Freezing one spin at a time: a lower bound for a 10-site piece of the triangular lattice in the Hubbard model

The sites, with one orbital each, lie on a triangular grid:

   1   2   3
 4   5   6   7
   8   9  10

The 19 nearest-neighbour bonds are 1–2–3, 4–5–6–7, 8–9–10, 1–4, 1–5, 2–5, 2–6, 3–6, 3–7, 4–8, 5–8, 5–9, 6–9, 6–10 and 7–10. The Hamiltonian is H = −t Σ hᵢⱼ + Σ εᵢnᵢ + U Σ nᵢ↑nᵢ↓, where hᵢⱼ = Σσ (c†ᵢσ cⱼσ + h.c.) hops along a bond. Here t = 1 and U = 6, so energies are in units of t. The site energy εᵢ is 3 on sites 1, 3, 8 and 10, and 0 elsewhere.

We bound E₀, the lowest energy of this finite lattice model with 12 electrons, from below using only 10×10 matrices.

Bounds are rounded outwards (lower ones down, upper ones up), unless marked “about”. Gaps and percentages come from the printed numbers.

The one-electron levels are −3.607, −1.477, −0.562, −0.083, 1.552, 1.662, 3, 3.562, 3.925 and 4.028, so 12 free electrons close a shell below a gap of 1.338. Minimizing the one-body part and the interaction separately gives about 6.97. From above, the best determinant found, with Sᶻ = 1, gives 17.821 and a Lanczos vector of spin 1 over 44,100 determinants gives E₀ ≤ 16.572, a correlation energy of 1.249.

Every multiplet has a state with six electrons of each spin. Write H = H↑ + H↓, where H↑ has the up spins' one-body terms and half of the interaction. The down electrons don't move in H↑ (a Falicov–Kimball model), so its minimum is found by freezing them on six sites, raising those by 3, and filling the lowest six levels. H↓ has the same minimum. There are 210 patterns, in 63 symmetry classes, and all were bounded in interval arithmetic in <0.01 s. These are the lowest eight and the highest two. A bond is cut if just one of its ends holds a frozen electron.

frozen on | equivalent patterns | bonds cut | moving electrons there | energy ≥
{1, 2, 3, 8, 9, 10} | 1 | 12 | 2.11 | 4.0229
{1, 2, 3, 4, 8, 10} | 4 | 11 | 2.11 | 4.0534
{1, 2, 3, 5, 8, 10} | 4 | 12 | 2.12 | 4.0693
{1, 3, 4, 7, 8, 10} | 1 | 10 | 2.11 | 4.0850
{1, 3, 4, 6, 8, 10} | 2 | 13 | 2.12 | 4.1011
{1, 3, 5, 6, 8, 10} | 1 | 14 | 2.11 | 4.1017
{1, 3, 4, 5, 8, 10} | 2 | 11 | 2.14 | 4.1426
{1, 2, 3, 5, 8, 9} | 4 | 9 | 2.22 | 5.7218
{1, 2, 4, 5, 6, 7} | 4 | 9 | 2.87 | 9.5840
{2, 4, 5, 6, 7, 9} | 1 | 12 | 3.34 | 11.1100

With {1, 2, 3, 8, 9, 10} frozen, the filled levels are −2.797, −1.153, 0.316, 1.584, 2.438 and 3.635, and the next is 6.000. Before rounding, the filled levels add up to the table's first energy, so E₀ ≥ 2×4.0229 = 8.0458. That closes 11% of the distance from 6.97 to the upper bound and leaves 683% of the correlation energy.

Nothing yet makes the frozen and the moving electrons share one density, as the two spins do at Sᶻ = 0 in any multiplet. Adding Σ wᵢ(nᵢ↑ − nᵢ↓) to H↑ and subtracting it from H↓ leaves H unchanged, and keeps the halves mirror images. A moving electron now pays wᵢ and a frozen one −wᵢ. The table gives mean densities per spin and site for the pattern above, each rounded on its own, and tuned values of w, with w₁ = 0.

equivalent sites | frozen | moving | trial state | w
1, 3, 8, 10 | 1 | 0.09 | 0.49 | 0
2, 9 | 1 | 0.88 | 0.69 | 1.18
4, 7 | 0 | 0.97 | 0.69 | 1.22
5, 6 | 0 | 0.98 | 0.64 | 0.94

lowest patterns now | bonds cut | filled levels' sum ≥ | Σw over the pattern | energy ≥
{1, 2, 3, 5, 8, 9} | 9 | 11.0198 | 3.3 | 7.7198
{1, 2, 4, 5, 7, 8} | 8 | 12.2840 | 4.56 | 7.7240
{2, 3, 5, 6, 8, 9} | 8 | 11.9678 | 4.24 | 7.7278
{1, 2, 4, 5, 7, 9} | 11 | 13.4742 | 5.74 | 7.7342
{1, 3, 4, 5, 8, 9} | 8 | 11.0972 | 3.34 | 7.7572
{1, 2, 4, 5, 6, 9} | 8 | 13.2349 | 5.46 | 7.7749

So E₀ ≥ 2×7.7198 = 15.4396, and the gap shrinks by 87%, to 91% of the correlation energy. For other U and electron numbers N the same steps give:

U | N | a lowest pattern at w = 0 | bonds cut | E₀ ≥ | with tuned w | E₀ ≤ (determinant)
−4 | 12 | {2, 4, 5, 6, 7, 9} | 12 | −27.600 | −26.872 | −26.834
0.5 | 12 | {1, 2, 3, 8, 9, 10} | 12 | −3.896 | −2.507 | −2.498
2 | 12 | {1, 2, 3, 8, 9, 10} | 12 | −0.558 | 4.251 | 4.724
4 | 12 | {1, 2, 3, 8, 9, 10} | 12 | 3.786 | 10.440 | 12.107
8 | 12 | {1, 2, 3, 8, 9, 10} | 12 | 12.247 | 19.995 | 22.428
16 | 12 | {1, 2, 3, 8, 9, 10} | 12 | 28.737 | 36.759 | 38.916
6 | 6 | {1, 3, 8} | 9 | −10.085 | −7.626 | −6.197
6 | 8 | {1, 3, 8, 10} | 12 | −9.769 | −2.846 | −0.276
6 | 10 | {1, 3, 5, 8, 10} | 14 | −4.771 | 4.254 | 6.630
6 | 14 | {1, 2, 3, 4, 8, 9, 10} | 11 | 25.714 | 29.124 | 30.237
6 | 16 | {1, 3, 4, 5, 6, 7, 8, 10} | 8 | 44.342 | 44.987 | 45.309
6 | 18 | {1, 2, 3, 4, 5, 7, 8, 9, 10} | 6 | 63.950 | 64.028 | 64.048